One biased qubit and one mode with anisotropic coupling

With Pauli matrices X, Y, Z and an untruncated oscillator a, in units of a's quantum,
H = 0.1X + 1.5Z + a†a + [(X + 0.5iY)a† + h.c.].
Bound the ground energy E from below, by sums of squares and by constraints on the ground state's moments.

Bounds are rounded outwards (lower ones down, upper ones up). Gaps and percentages come from the printed numbers, unless stated otherwise.

H is real. A Ritz state with up to 10 quanta gives E ≤ −2.0440141, which is S ≈ 0.541 below the uncoupled level at −1.503. Dropping the square A†A with A = X + 0.5iY + a leaves −1.25 + 0.1X + 2.5Z, so E ≥ −3.7520, a gap of 3.2 S.

Any other squares A†A may be dropped too, if what remains acts on the qubit alone. Letting A combine a, a† and qubit operators of the same symmetry gives −2.1962, closing 91% of that gap. Further terms in A, the best pair first, with the runners-up in brackets:
Za and Za†: −2.0544, 99% closed (in their place, the pair with Xa would reach about −2.1940 and that with iYa −2.1962).

Pruned and rounded, such a certificate is H = R + Σ Qᵢⱼvᵢ†vⱼ, with Q positive semidefinite and given by its lower triangle:
v = (X, iY, a, a†, Za, Za†),
Q = [0.89; −0.8, 0.89; 0.23, −0.02, 0.39; 0.27, −0.27, 0, 0.11; −0.02, 0.23, 0.1, 0, 0.39; −0.27, 0.27, 0, −0.1, 0, 0.11].
Expanding reproduces H's terms with oscillators, here up to adjoints:
Xa: 0.23 + 0.27 + 0.23 + 0.27 = 1
iYa: 0.02 − 0.27 + 0.02 − 0.27 = −0.5
a†a: 0.39 + 0.11 + 0.39 + 0.11 = 1
Za†a: 2·0.1 − 2·0.1 = 0
What remains is R = −2 + 0.1(X + Z), whose lowest eigenvalue gives E ≥ −2.142. This short version closes 94% of the first gap.

Allowing every A that is linear in the oscillator is the same as minimizing ⟨H⟩ over moments of degree 2 with all ⟨A†A⟩ ≥ 0, and gives −2.0522. An eigenstate also has ⟨[H, O]⟩ = 0, which that optimum violates. For example, with shares from unrounded bounds:
[H, Xa] = −1 + 0.5Z − Xa + 3iYa − Za² + Za†a has the mean 0.076. Imposed alone, it closes 19% of what is left.
[H, iYa] = 0.5 − Z + 3Xa − iYa − 0.2Za − 2(Za² + Za†a) has the mean 0.077. Imposed alone, it closes 6.0% of what is left.
[H, Za] = −0.5X − iY − 0.2iYa − Za + Xa² − Xa†a − 2i(Ya² + Ya†a) has the mean 0.015. Imposed alone, it closes under 1% of what is left.
A ground state has ⟨O†[H, O]⟩ ≥ 0 as well, since O cannot lower its energy. One case limits the fourth moment:
O = a²: ⟨2Xa†²a + iYa†²a + 2a†²a²⟩ ≤ 0.

In the table O runs over the products whose commutator fits the degree, and ⟨Oᵢ†[H, Oⱼ]⟩ is a positive matrix.
constraints | moments | lower bound | gap/S | time
degree 2: squares | 13 | −2.0522 | 0.015 | 10 ms
and [H, O] | 13 | −2.0469 | 0.0053 | 10 ms
and O†[H, O] | 13 | −2.0469 | 0.0053 | 20 ms
degree 4: squares alone | 32 | −2.0522 | 0.015 | 30 ms
and O†[H, O] for O = a² | 32 | −2.04421 | 3.6e-4 | 20 ms
and [H, O] | 32 | −2.044108 | 1.7e-4 | 20 ms
and O†[H, O] | 32 | −2.0440166 | 4.6e-6 | 30 ms
Squares of degree 4 alone gain nothing, as their quartic terms cannot cancel. The solver's residuals are bounded with the ground state's ‖aᵏψ‖ ≤ 1.5ᵏ, which follows from taking those powers for O. Maximizing ⟨H⟩ under the last row's constraints gives E ≤ −2.043971 with no trial state.

With ⟨H⟩ held below the Ritz bound, the sixth row encloses these moments of the equal mixture of ground states:
moment | first row's optimum (uncertified) | proved
⟨X⟩ | −0.135 | [−0.1456, −0.1447]
⟨Z⟩ | −0.753 | [−0.7650, −0.7647]
⟨Xa⟩ | −0.447 | [−0.4145, −0.4140]
⟨iYa⟩ | 0.239 | [0.2455, 0.2457]
⟨a²⟩ | 0.328 | [0.2912, 0.2918]
⟨a†a⟩ | 0.225 | [0.1917, 0.1922]